Gap of an XYZ ferromagnet at its factorizing field on the Shastry–Sutherland lattice

Spins ½ sit on the Shastry–Sutherland lattice (each site has 4 axial bonds and 1 diagonal bond). H sums a term h over the bonds: P + (2/3)Q on axial bonds and 2P + (4/3)Q on diagonal bonds, where P projects on 3|↑↑⟩ − 5|↓↓⟩ and Q on the singlet. Bound the least nonzero level Δ in the limit of large tori.

All bounds are rounded outwards (lower ones down, upper ones up). The percentage width comes from the printed bounds.

In Pauli matrices, h = 5/12 − (79/204)XX′ + (11/204)YY′ + (1/12)ZZ′ − (2/17)(Z + Z′) on axial bonds and h = 5/6 − (79/102)XX′ + (11/102)YY′ + (1/6)ZZ′ − (4/17)(Z + Z′) on diagonal bonds. The two uniform products of |↑⟩ ± (√15/5)|↓⟩ have zero energy, and overlap by 1/4 per site.

Upper bounds. Call one ground state's spin 0 and the orthogonal spin 1. Then h on axial bonds gives 01 the energy 79/102 and 11 the energy 2/17, with amplitude 11/102 for 01 ↔ 10 and −√15/17 for 01 ↔ 11; h on diagonal bonds gives 01 the energy 79/51 and 11 the energy 4/17, with amplitude 11/51 for 01 ↔ 10 and −2√15/17 for 01 ↔ 11. Waves of a few flips become orthogonal to both ground states on large tori. One flip spread evenly over all sites costs 4 × 15/17 + 1 × 30/17 = 90/17. The normalized uniform waves of one flip, two on axial bonds and two on diagonal bonds have the matrix [[90/17,−2√30/17,−2√30/17], [−2√30/17,412/51,11/51], [−2√30/17,11/51,328/51]], whose lowest level gives Δ ≤ 4.93. The best one-flip Bloch wave found gives Δ ≤ 4.33. Bloch waves of all configurations within 1 move of one flip (14 per cell, 0.04 s) give 4.23, and 95.0% of the best one's weight is on single flips. Allowing up to 4 moves gains nothing in the first 3 digits.

Lower bounds come from H² ≥ γH. In H², products of disjoint bonds are ≥ 0, and adjacent ones obey {h,h′} ≥ −c(h + h′), with c set by the worse parity sector of three spins:
axial then axial, on ↓↑↑, ↑↓↑, ↑↑↓, ↓↓↓: h + h′ = [[61,−34,0,−45], [−34,68,−34,0], [0,−34,61,−45], [−45,0,−45,150]]/102, {h,h′} = [[1836,−2074,3181,−4905], [−2074,2312,−2074,3060], [3181,−2074,1836,−4905], [−4905,3060,−4905,11250]]/10404, c = 0.2162 ≤ 0.217
axial then diagonal, on ↓↑↑, ↑↓↑, ↑↑↓, ↓↓↓: h + h′ = [[88,−34,0,−90], [−34,102,−68,0], [0,−68,95,−45], [−90,0,−45,225]]/102, {h,h′} = [[1836,−2074,3181,−4905], [−2074,2312,−2074,3060], [3181,−2074,1836,−4905], [−4905,3060,−4905,11250]]/5202, c = 0.3069 ≤ 0.307
Also (2/3)h ≤ h² ≤ h on axial bonds and (4/3)h ≤ h² ≤ 2h on diagonal bonds. So the weakest bonds, the axial ones, are left with γ = 2/3 − 6 × 0.217 − 2 × 0.307 ≈ −1.2, which proves nothing.

Knabe's argument squares the star of bonds at each site, which counts each adjacent pair once and each h² twice. The star of 5 has gap ≥ 0.742. Then the weakest bonds, the diagonal ones, are left with γ = 0.742 + 0.742 − 2 ≈ −0.52, which proves nothing.
The triangles of bonds have gap ≥ 1.365 (a root of 578x² − 2737x + 2660). Square each instead, correct the count of h², and pay c for the adjacent pairs left over. Then the weakest bonds, the diagonal ones, are left with γ = 2 × 1.365 − 2 − 4 × 0.307 ≈ −0.50, which proves nothing.

A semidefinite program instead splits H² − γH, sharing out its nearby products and each P and Q among clusters so that every cluster's operator is ≥ 0:
clusters added | shapes so far | unknown weights | Δ ≥ | seconds
three connected sites | 4 | 12 | 0.176 | 0.04
a site with its neighbours and all their mutual bonds | 5 | 38 | 1.30 | 0.1
loops of 3 and 4 sites | 6 | 42 | 1.73 | 0.1
all connected sets of 4 | 20 | 171 | 1.73 | 0.3
all connected sets of 5 | 72 | 1005 | 2.97 | 3
Without the products of disjoint bonds, the last row would give 1.25.

So 2.97 ≤ Δ ≤ 4.23, a width of 30% of the upper bound.